Cluster expansion of a lattice gas on the checkerboard lattice: how to share the energy among clusters

The infinite checkerboard lattice consists of the integer points (x, y) with x + y odd, with metric R² = x² + y². Only symmetries that also keep the grid of points with x and y both even count. Each site has an occupation n = 0 or 1, and H = Σ V nᵢnⱼ + Σ W nᵢnⱼnₖ + Σ Y nᵢnⱼnₖnₗ − Σ μ nᵢ, counting each pair once, with couplings labelled by symmetry class. W acts on every image of the right triangle (−1,0), (1,0), (0,1) (2 per site). Y acts on every image of the square (1,0), (0,1), (2,1), (1,2) (1/2 per site).

class | R² | example | pairs per site
1 | 2 | (1,0) to (0,1) | 2
2 | 4 | (−1,0) to (1,0) | 1
4 | 10 | (3,0) to (0,1) | 4

Bound the ground-state energy per site, E₀, for (V₁, V₂, V₄, W, Y, μ) = (−3, 1, 1, 1, 1, 4), (5, 1, −1, −1, 1, 8) and (12, 8, −3, −2, −3, 7).

With spatial averages θ = ⟨n⟩, P = ⟨nᵢnⱼ⟩, T = ⟨nᵢnⱼnₖ⟩ and U = ⟨nᵢnⱼnₖnₗ⟩, the energy per site is E = 2V₁P₁ + V₂P₂ + 4V₄P₄ + 2WT + (1/2)YU − μθ. If a cluster's energy ε averages to E over its symmetry images, then E₀ ≥ min ε. Equal shares divide each coefficient by the number of such terms in the cluster. Optimized shares, from a linear program, move weight between terms that are congruent under the lattice's symmetries. Consistent marginals also allow differences of congruent products that are not in H, which average to zero too. Every bound is checked exactly on all states. The clusters need not be nested, and a site's letter also stands for its value.

sites | cluster | terms in θ, P₁, P₂, P₄, T, U | states up to symmetry
8 | a (0,−1), b (−1,0), c (1,0), d (0,1), e (2,1), f (1,2), g (3,2), k (2,3) | 8, 10, 4, 4, 8, 1 | 76
9 | a (1,−2), b (0,−1), c (2,−1), d (−1,0), e (1,0), f (3,0), g (0,1), k (2,1), l (1,2) | 9, 12, 4, 8, 8, 2 | 168
12 | a (0,−1), b (2,−1), c (−1,0), d (1,0), e (3,0), f (0,1), g (2,1), k (−1,2), l (1,2), m (3,2), o (0,3), p (2,3) | 12, 16, 8, 16, 16, 1 | 570

For (−3, 1, 1, 1, 1, 4), take vacancies only where x − y ≡ 0 mod 3 (6-site cell). Its moments (θ, P₁, P₂, P₄, T, U) are (2/3, 1/2, 1/3, 1/3, 1/3, 1/3), so E₀ ≤ −19/6. The table gives a lowest state of each cluster under equal shares, and its lower bounds. Gaps, in brackets, are relative to the ordering energy (a uniformly random configuration’s energy minus this one’s), −63/32 + 19/6 = 115/96. An entry “same” repeats the bound to its left.

sites | lowest state | equal | optimized | marginals
8 | 00111100 | −39/10 (61%) | −41/12 (21%) | same
9 | 111010111 | −65/18 (37%) | −35/11 (1.3%) | −19/6
12 | 010111111010 | −41/12 (21%) | −19/6 | same

So E₀ = −19/6. On 8 sites equal shares pick 00111100, which, averaged over the cluster's symmetries, gives ⟨ce⟩ = 1 but ⟨ab⟩ = 0, although these are congruent. On 9 sites optimized shares still allow 000101111 (2/11), 001011111 (4/11), 011010110 (1/11), 101001011 (2/11) and 101111101 (2/11), which give ⟨bdk⟩ = 2/11 but ⟨adg⟩ = 3/11.

For (5, 1, −1, −1, 1, 8), take particles only where 3x + y ≡ 1, 3 mod 8 (8-site cell). Its moments are (1/2, 1/8, 1/4, 3/8, 0, 0), so E₀ ≤ −4. Gaps, in brackets, are relative to the ordering energy, −79/32 + 4 = 49/32. Consistent marginals gain nothing over optimized shares on these clusters.

sites | lowest state | equal | optimized
8 | 01101001 | −9/2 (33%) | −25/6 (11%)
9 | 011101001 | −43/9 (51%) | −4
12 | 111010010111 | −29/6 (54%) | −4

So E₀ = −4.

For (12, 8, −3, −2, −3, 7), take particles only where 3x + y ≡ 1 mod 8 (8-site cell). Its moments are (1/4, 0, 0, 1/8, 0, 0), so E₀ ≤ −13/4. Gaps, in brackets, are relative to the ordering energy, 29/32 + 13/4 = 133/32. Consistent marginals gain nothing over optimized shares on these clusters.

sites | lowest state | equal | optimized
8 | 00010010 | −19/4 (36%) | same
9 | 011101001 | −53/9 (63%) | −13/4
12 | 011000000110 | −16/3 (50%) | −13/4

So E₀ = −13/4. On 9 sites equal shares pick 011101001, which gives ⟨d⟩ = 1 but ⟨a⟩ = 1/2.

The linear programs for the two largest clusters took 0.08 s on 9 sites and 0.2 s on 12 sites.